Thermal correlation of the spin-½ XYZ model on the comb at T = 10

The infinite comb has sites A and B in each cell (x). The bonds are A–A(1), A–B and their translates, where a bare letter means cell 0. Each site has Pauli matrices X, Y, Z, and H is the sum of XᵢXⱼ − 2 YᵢYⱼ + 4 ZᵢZⱼ over bonds. Bound ⟨Z₁Z₂⟩, where spin 1 is on A and spin 2 is on A(1), in any equilibrium state at temperature T = 10 that has all of H's symmetries.

Bounds are rounded outwards (lower ones down, upper ones up), unless marked "about". Gaps come from the printed numbers.

In equilibrium no local operator a can lower the free energy, which gives the energy–entropy balance ⟨a†[H,a]⟩/T ≥ ⟨a†a⟩ ln(⟨a†a⟩/⟨aa†⟩). The right side is convex, and so at least its tangent (1 + t)⟨a†a⟩ − c⟨aa†⟩ whenever c ≥ eᵗ.

Number the nearby sites 3 = A(−1), 4 = B, 5 = A(2), 6 = B(1). Then [H, X₁] = 4iZ₁Y₂ + 4iZ₁Y₃ + 8iY₁Z₂ + 8iY₁Z₃ + 4iZ₁Y₄ + 8iY₁Z₄ and [H, Z₁] = −2iY₁X₂ − 2iY₁X₃ − 4iX₁Y₂ − 4iX₁Y₃ − 2iY₁X₄ − 4iX₁Y₄, and so on. Symmetry, with complex conjugation, reduces the averages needed below to m₁ = ⟨Z₁Z₂⟩, m₂ = ⟨X₁X₂⟩, m₃ = ⟨Y₁Y₂⟩, m₄ = ⟨Y₁Y₄⟩, m₅ = ⟨Z₁Z₄⟩, m₆ = ⟨Y₂Y₃⟩, m₇ = ⟨Y₂Y₄⟩, m₈ = ⟨Z₂Z₃⟩, m₉ = ⟨Z₂Z₄⟩, m₁₀ = ⟨X₁X₄⟩, m₁₁ = ⟨X₂X₃⟩ and m₁₂ = ⟨X₂X₄⟩. Each inequality is scaled to whole numbers.

For a lower bound:
a = −iY₂ + X₁Z₂ + iY₁ − Z₁X₂ has ⟨a†a⟩ = 4 − 4m₁ − 4m₂ − 4m₃, ⟨aa†⟩ = 4 + 4m₁ + 4m₂ − 4m₃ and ⟨a†[H,a]⟩ = 40 − 72m₁ − 48m₂ − 24m₃ + 16m₄ − 32m₅ − 16m₆ − 16m₇ + 32m₈ + 32m₉ − 8m₁₀ + 8m₁₁ + 8m₁₂, and with t = 2, c = 15/2 gives 55 + 87m₁ + 93m₂ − 51m₃ + 4m₄ − 8m₅ − 4m₆ − 4m₇ + 8m₈ + 8m₉ − 2m₁₀ + 2m₁₁ + 2m₁₂ ≥ 0.
a = −iY₂ − X₁Z₂ − iY₁ − Z₁X₂ has ⟨a†a⟩ = 4 − 4m₁ + 4m₂ + 4m₃, ⟨aa†⟩ = 4 + 4m₁ − 4m₂ + 4m₃ and ⟨a†[H,a]⟩ = 24 − 56m₁ + 16m₂ + 40m₃ + 16m₄ − 32m₅ + 16m₆ + 16m₇ + 32m₈ + 32m₉ − 8m₁₀ − 8m₁₁ − 8m₁₂, and with t = 2, c = 15/2 gives 51 + 91m₁ − 101m₂ + 55m₃ + 4m₄ − 8m₅ + 4m₆ + 4m₇ + 8m₈ + 8m₉ − 2m₁₀ − 2m₁₁ − 2m₁₂ ≥ 0.
The positive operator (1 + X₁X₄)(1 − Y₁Y₄) gives 1 − m₄ + m₅ + m₁₀ ≥ 0.
Added with weights 11, 10, 42, these make 1157 + 1867m₁ + 13m₂ − 11m₃ + 42m₄ − 126m₅ − 4m₆ − 4m₇ + 168m₈ + 168m₉ + 2m₁₁ + 2m₁₂ ≥ 0. As no m exceeds 1 in size, m₁ ≥ −1697/1867, about −0.909.

For an upper bound:
a = X₂ + X₁ − iY₁Z₂ − iZ₁Y₂ has ⟨a†a⟩ = 4 + 4m₁ + 4m₂ − 4m₃, ⟨aa†⟩ = 4 − 4m₁ + 4m₂ + 4m₃ and ⟨a†[H,a]⟩ = −48 − 80m₁ − 56m₂ + 64m₃ + 16m₄ − 32m₅ − 16m₆ − 16m₇ − 32m₈ − 32m₉ − 8m₁₀ − 8m₁₁ − 8m₁₂, and with t = 1/8, c = 17/15 gives −143 − 511m₁ − 167m₂ + 463m₃ + 48m₄ − 96m₅ − 48m₆ − 48m₇ − 96m₈ − 96m₉ − 24m₁₀ − 24m₁₁ − 24m₁₂ ≥ 0.
a = −iY₂ + X₁Z₂ − iY₁ has ⟨a†a⟩ = 3 + 2m₁ − 2m₂ + 2m₃, ⟨aa†⟩ = 3 − 2m₁ + 2m₂ + 2m₃ and ⟨a†[H,a]⟩ = −12 − 44m₁ + 4m₂ − 4m₃ + 8m₄ − 24m₅ − 16m₈ − 16m₉ − 6m₁₀ + 4m₁₁ + 4m₁₂, and with t = 1/2, c = 5/3 gives −21 − 322m₁ + 202m₂ − 2m₃ + 24m₄ − 72m₅ − 48m₈ − 48m₉ − 18m₁₀ + 12m₁₁ + 12m₁₂ ≥ 0.
a = X₂ − X₁ + iY₁Z₂ − iZ₁Y₂ has ⟨a†a⟩ = 4 + 4m₁ − 4m₂ + 4m₃, ⟨aa†⟩ = 4 − 4m₁ − 4m₂ − 4m₃ and ⟨a†[H,a]⟩ = −16 − 48m₁ + 8m₂ + 16m₄ − 32m₅ + 16m₆ + 16m₇ − 32m₈ − 32m₉ − 8m₁₀ + 8m₁₁ + 8m₁₂, and with t = 1, c = 11/4 gives 7 − 119m₁ − 11m₂ − 95m₃ + 8m₄ − 16m₅ + 8m₆ + 8m₇ − 16m₈ − 16m₉ − 4m₁₀ + 4m₁₁ + 4m₁₂ ≥ 0.
The positive operator (1 + Z₂Z₄)(1 + Z₁Z₄) gives 1 + m₁ + m₅ + m₉ ≥ 0.
The positive operator (1 + Z₂Z₃)(1 − Z₁Z₃) gives 1 − 2m₁ + m₈ ≥ 0.
Added with weights 5, 5, 24, 1103, 1103, these make 1554 − 8124m₁ − 89m₂ + 25m₃ + 552m₄ − 121m₅ − 48m₆ − 48m₇ − m₈ − m₉ − 306m₁₀ + 36m₁₁ + 36m₁₂ ≥ 0. As no m exceeds 1 in size, m₁ ≤ 939/2708, about 0.347.

Imposing this for every a on k connected sites, at 12 equally spaced t up to ±2.2, with stationarity and positive density matrices on k + 1 sites, is a semidefinite program. Gaps are relative to the size of a 14-site cluster's uncertified −0.35.
k | shapes of k sites | unknown averages | m₁ ≥ | m₁ ≤ | gap | time
1 | 2 | 6 | −1.000 | 0.774 | 507% | 0.3 s
2 | 2 | 12 | −0.746 | 0.028 | 221% | 0.3 s
3 | 2 | 87 | −0.610 | −0.126 | 138% | 2 s

At k = 3, the range is [−1.000, 1.000] without the balance inequalities, [−0.988, −0.060] with only the negative t, [−0.610, −0.110] with only the positive t, and [−0.623, −0.112] with four t up to ±1.8. Leaving out stationarity gives [−0.611, −0.124]. At other temperatures, with the t spaced to suit, it is [−0.118, −0.081] at T = 40, [−0.272, −0.123] at T = 20, [−0.921, −0.062] at T = 5 and [−0.994, −0.034] at T = 5/2.